Four pairs in 8 levels of a triaxial oscillator, with a repulsion that is offset near the Fermi level

A grain has 8 twofold levels at ε₁, …, ε₈ = 0, 0.5, 1.6, 4.8, 5.4, 5.9, 6.5, 7. With b_i† creating a pair in level i and n_i = b_i†b_i = 0 or 1, H = Σ 2ε_i n_i − Σ G_ij b_i†b_j, where G_ij = 0.3 if both i and j lie in 3…6, and −0.3 otherwise. Bound the lowest energy E of 8 electrons that are all paired (70 states).

Bounds are rounded outwards (lower ones down, upper ones up). Gaps come from the printed numbers.

The best single filling of four levels gives E ≤ 13.8 = 13.8. Second-order perturbation theory lowers that by 0.3²/1.2 + 0.3²/2.2 + 0.3²/4 + 0.3²/5 + … (16 terms) ≈ 0.259, to 13.541, which the bounds below show to be over E. ⟨H⟩ is linear in the positive matrix P_ij = ⟨b_i†b_j⟩ of trace 4, and a single pair's energies are ≥ 0.17, 1.23, 2.95, 9.16, …, so E ≥ 4·0.17 = 0.68. Yang's cap of 4·5/8 = 5/2 on P's eigenvalues gives E ≥ (5/2)·0.17 + (3/2)·1.23 ≥ 2.27.

Projected BCS gives E ≤ 13.5232 and diagonalization gives E ≤ 13.4737, a gain of 0.3263 on the single filling, and gaps are shares of that. Minimizing ⟨H⟩ under more and more conditions that every state obeys (⪰ 0 marks a Gram matrix) gives lower bounds:
(1) P ⪰ 0, ⟨n_i⟩ ≤ 1 and Σ⟨n_i⟩ = 4 (36 moments, 20 ms): E ≥ 10.2907, gap 975%. This optimum has |P(1,2)| = 1.00, above √((1 − ⟨n₁⟩)(1 − ⟨n₂⟩)) = √((1 − 1.00)(1 − 1.00)), which (2) forbids.
(2) Holes, ⟨b_i b_j†⟩ ⪰ 0 (36 moments, 10 ms): E ≥ 13.4677, gap 1.8%.
(3) Positive density matrices for all 28 sets of two levels (64 moments, 60 ms): E ≥ 13.4677, no gain to these digits.
(4) ⟨n_i n_j⟩ ⪰ 0 and Σ_j ⟨n_i n_j⟩ = 4⟨n_i⟩ (64 moments, 60 ms): E ≥ 13.4677, no gain to these digits. This optimum violates (5), with the eigenvalue −0.0025 at k = 5.
(5) The 16 matrices ⟨m b_i†b_j + (1 − m) b_j b_i†⟩ ⪰ 0, with m = n_k or 1 − n_k and i, j ≠ k (64 moments, 90 ms): E ≥ 13.4692, gap 1.4%.
(6) Both halves of (5) separately, with Σ_(k≠i,j) ⟨n_k b_i†b_j⟩ = 3 P_ij for i ≠ j (232 moments, 0.2 s): E ≥ 13.4719, gap 0.55%.
At (5), dropping (2) gives 13.4262, (3) gives 13.4677 and (4) gives 13.4692.

Some of the moments at some of these optima (uncertified), beside the trial states':
optimum | (1) | (2) | (4) | (6) | projected BCS | diagonalization
⟨n₁⟩ | 1.00 | 1.00 | 1.00 | 1.00 | 1.00 | 1.00
⟨n₂⟩ | 1.00 | 1.00 | 1.00 | 1.00 | 1.00 | 1.00
⟨n₃⟩ | 1.00 | 0.99 | 0.99 | 0.99 | 0.99 | 0.99
⟨n₄⟩ | 0.64 | 0.86 | 0.86 | 0.86 | 0.86 | 0.86
⟨n₅⟩ | 0.23 | 0.10 | 0.10 | 0.09 | 0.09 | 0.09
⟨n₆⟩ | 0.13 | 0.04 | 0.04 | 0.04 | 0.04 | 0.04
⟨n₇⟩ | 0.001 | 0.01 | 0.01 | 0.01 | 0.01 | 0.01
⟨n₈⟩ | 0.0008 | 0.01 | 0.01 | 0.01 | 0.01 | 0.01
P(4,1) | −0.80 | −0.01 | −0.01 | −0.01 | −0.01 | −0.01
P(4,3) | 0.80 | 0.03 | 0.03 | 0.03 | 0.03 | 0.03
P(4,5) | 0.38 | 0.28 | 0.28 | 0.27 | 0.27 | 0.27
P(4,6) | 0.29 | 0.18 | 0.18 | 0.17 | 0.18 | 0.17
P(4,8) | −0.02 | −0.07 | −0.07 | −0.07 | −0.07 | −0.07
P's top eigenvalue | 4.00 | 1.08 | 1.08 | 1.07 | 1.07 | 1.07

So E is 13.4719 to 13.4737, with the lower bound from step (6), whose own certificate isn't printed. Other sectors are bounded by separate runs of step (6) and of the trial states. With levels 4 and 5 blocked by single electrons (energy 4.8 + 5.4) and three pairs in the rest, the total is 14.6310 to 14.6312. Breaking that pair changes the energy by 1.1573 to 1.1593, against 0.6 without interaction. With levels 3 and 5 blocked by single electrons (energy 1.6 + 5.4) and three pairs in the rest, the total is 17.7701 to 17.7703. Breaking that pair changes the energy by 4.2964 to 4.2984, against 3.8 without interaction.